Quantum Max Cut on a 4-regular graph with 11 vertices and 22 edges

On 11 qubits, hᵢⱼ = (1 − SWAPᵢⱼ)/2 projects on a singlet. Bound the top eigenvalue λ of Σ hᵢⱼ over the 22 edges 1–2, 1–3, 1–6, 1–10, 2–3, 2–8, 2–10, 3–4, 3–5, 4–5, 4–6, 4–11, 5–6, 5–7, 6–7, 7–8, 7–9, 8–9, 8–11, 9–10, 9–11, 10–11.

Bounds are rounded outwards (lower ones down, upper ones up). Percentages come from the printed bounds, and the share of λ that the matching achieves is rounded down.

Any state's score bounds λ from below. A maximum cut, {1,2,4,5,7,9,11} | {3,6,8,10}, misses 1–2, 4–5, 4–11, 5–7, 7–9, 9–11, and scores 16/2 as a product state. Singlets on the matching 1–10, 2–8, 3–5, 4–11, 7–9 leave 1/4 on the other edges, and score 5 + 17/4 = 9.25.

From above, a star of d edges has Σh ≤ (d+1)/2, so the positive parts of 2⟨h⟩ − 1 form a fractional matching. Its dual, yᵢ + yⱼ ≥ 1 with y = 1/2 on every vertex, gives λ ≤ (22 + 5.5)/2 = 13.75.

Squares of Hermitian operators are nonnegative, and expand by h² = h and {hᵢⱼ, hᵢₖ} = (hᵢⱼ + hᵢₖ − hⱼₖ)/2. Images are under (1 2)(3 10)(4 11)(5 9)(6 8).
  (9 − 3h₁,₂ − 4(h₁,₃ + h₁,₆ + h₁,₁₀))² = 81 − 27h₁,₂ − 34(h₁,₃ + h₁,₆ + h₁,₁₀) − 6(h₂,₃ + h₂,₆ + h₂,₁₀) − 8(h₃,₆ + h₃,₁₀ + h₆,₁₀), weight 3, 2 images
  (6 − 3(h₁,₃ + h₂,₃ + h₃,₅) − h₃,₄)² = 36 − 16.5(h₁,₃ + h₂,₃ + h₃,₅) − 6.5h₃,₄ − 4.5(h₁,₂ + h₁,₅ + h₂,₅) − 1.5(h₁,₄ + h₂,₄ + h₄,₅), weight 5, 2 images
  (6 − 2(h₃,₄ + h₄,₅) − 3(h₄,₆ + h₄,₁₁))² = 36 − 12(h₃,₄ + h₄,₅) − 16.5(h₄,₆ + h₄,₁₁) − 2h₃,₅ − 3(h₃,₆ + h₃,₁₁ + h₅,₆ + h₅,₁₁) − 4.5h₆,₁₁, weight 6, 2 images
  (6 − 3(h₃,₅ + h₅,₇) − 2(h₄,₅ + h₅,₆))² = 36 − 16.5(h₃,₅ + h₅,₇) − 12(h₄,₅ + h₅,₆) − 3(h₃,₄ + h₃,₆ + h₄,₇ + h₆,₇) − 4.5h₃,₇ − 2h₄,₆, weight 1, 2 images
  (6 − 3(h₁,₆ + h₄,₆) − 2(h₅,₆ + h₆,₇))² = 36 − 16.5(h₁,₆ + h₄,₆) − 12(h₅,₆ + h₆,₇) − 4.5h₁,₄ − 3(h₁,₅ + h₁,₇ + h₄,₅ + h₄,₇) − 2h₅,₇, weight 6, 2 images
  (5 − 3(h₅,₇ + h₇,₉) − (h₆,₇ + h₇,₈))² = 25 − 13.5(h₅,₇ + h₇,₉) − 5.5(h₆,₇ + h₇,₈) − 1.5(h₅,₆ + h₅,₈ + h₆,₉ + h₈,₉) − 4.5h₅,₉ − 0.5h₆,₈, weight 6
  (3 − 2(h₃,₄ + h₃,₅ + h₄,₅))² = 9 − 6(h₃,₄ + h₃,₅ + h₄,₅), weight 15, 2 images
  (3 − 2(h₅,₆ + h₅,₇ + h₆,₇))² = 9 − 6(h₅,₆ + h₅,₇ + h₆,₇), weight 15, 2 images
The weighted sum is ≥ 0, with constant 2×3×81 + 2×5×36 + 2×6×36 + 2×36 + 2×6×36 + 6×25 + 2×15×9 + 2×15×9 = 2472. Dropping non-edges, each coefficient of −h should reach 201:
  1–2: 2×3×27 + 2×5×4.5 = 207
  1–3, 2–10: 3×34 + 3×6 + 5×16.5 = 202.5
  1–6, 2–8: 3×34 + 6×16.5 = 201
  1–10, 2–3: 3×34 + 3×6 + 5×16.5 = 202.5
  3–4, 10–11: 5×6.5 + 6×12 + 3 + 15×6 = 197.5, short by 3.5 each
  3–5, 9–10: 5×16.5 + 6×2 + 16.5 + 15×6 = 201
  4–5, 9–11: 5×1.5 + 6×12 + 12 + 6×3 + 15×6 = 199.5, short by 1.5 each
  4–6, 8–11: 2×6×16.5 + 2 = 200, short by 1 each
  4–11: 2×6×16.5 = 198, short by 3
  5–6, 8–9: 6×3 + 12 + 6×12 + 6×1.5 + 15×6 = 201
  5–7, 7–9: 16.5 + 6×2 + 6×13.5 + 15×6 = 199.5, short by 1.5 each
  6–7, 7–8: 3 + 6×12 + 6×5.5 + 15×6 = 198, short by 3 each
Since h ≤ 1, λ ≤ (2472 + 24)/201 < 12.4180.

Diagonalization certifies 10.9038 ≤ λ ≤ 10.9039. Measured from the lower end, the stars are 26% off and these squares 14%. At level k of a hierarchy, a semidefinite program finds the best sum of squares of degree-k polynomials in Paulis or swaps:
  Pauli level 1 (30 moments): λ ≤ 14.6785, 35% off
  swap level 1 (540 moments, 0.1 s): λ ≤ 11.5006, 5.5% off
  Pauli level 2 (540 moments, 0.3 s): λ ≤ 11.2498, 3.2% off

Uncertified ⟨h⟩ at swap level 1 (in brackets, the top eigenstate), for one edge of each symmetry class: 0.27 (0.16) on 1–2, 0.59 (0.70) on 1–3, 0.70 (0.63) on 1–6, 0.51 (0.42) on 1–10, 0.47 (0.61) on 3–4, 0.62 (0.49) on 3–5, 0.35 (0.21) on 4–5, 0.62 (0.77) on 4–6, 0.66 (0.36) on 4–11, 0.38 (0.34) on 5–6, 0.65 (0.69) on 5–7, 0.38 (0.33) on 6–7. The relaxation puts 17.853 on the 55 pairs within {1…11}, where a total spin ≥ 1/2 allows (11 − 1)(11 + 3)/8 = 17.5. That constraint alone gives 11.3322, closing 28% of the gap.

Total spin 11/2 scores 0. For each lower total spin S, the top eigenvalue, and its bound from swap level 1 with ⟨hS²⟩ = S(S+1)⟨h⟩ imposed:
  S = 9/2, irrep [10,1], dimension 11 − 1 = 10: 3.226; bound 3.432
  S = 7/2, irrep [9,2], dimension 55 − 11 = 44: 6.152; bound 6.466
  S = 5/2, irrep [8,3], dimension 165 − 55 = 110: 8.370; bound 8.772
  S = 3/2, irrep [7,4], dimension 330 − 165 = 165: 10.084; bound 10.390
  S = 1/2, irrep [6,5], dimension 462 − 330 = 132: 10.904; bound 11.330
Only S = 1/2 has a bound reaching λ.

By the printed squares alone, the matching achieves 9.25/12.4180 ≥ 74.4% of λ.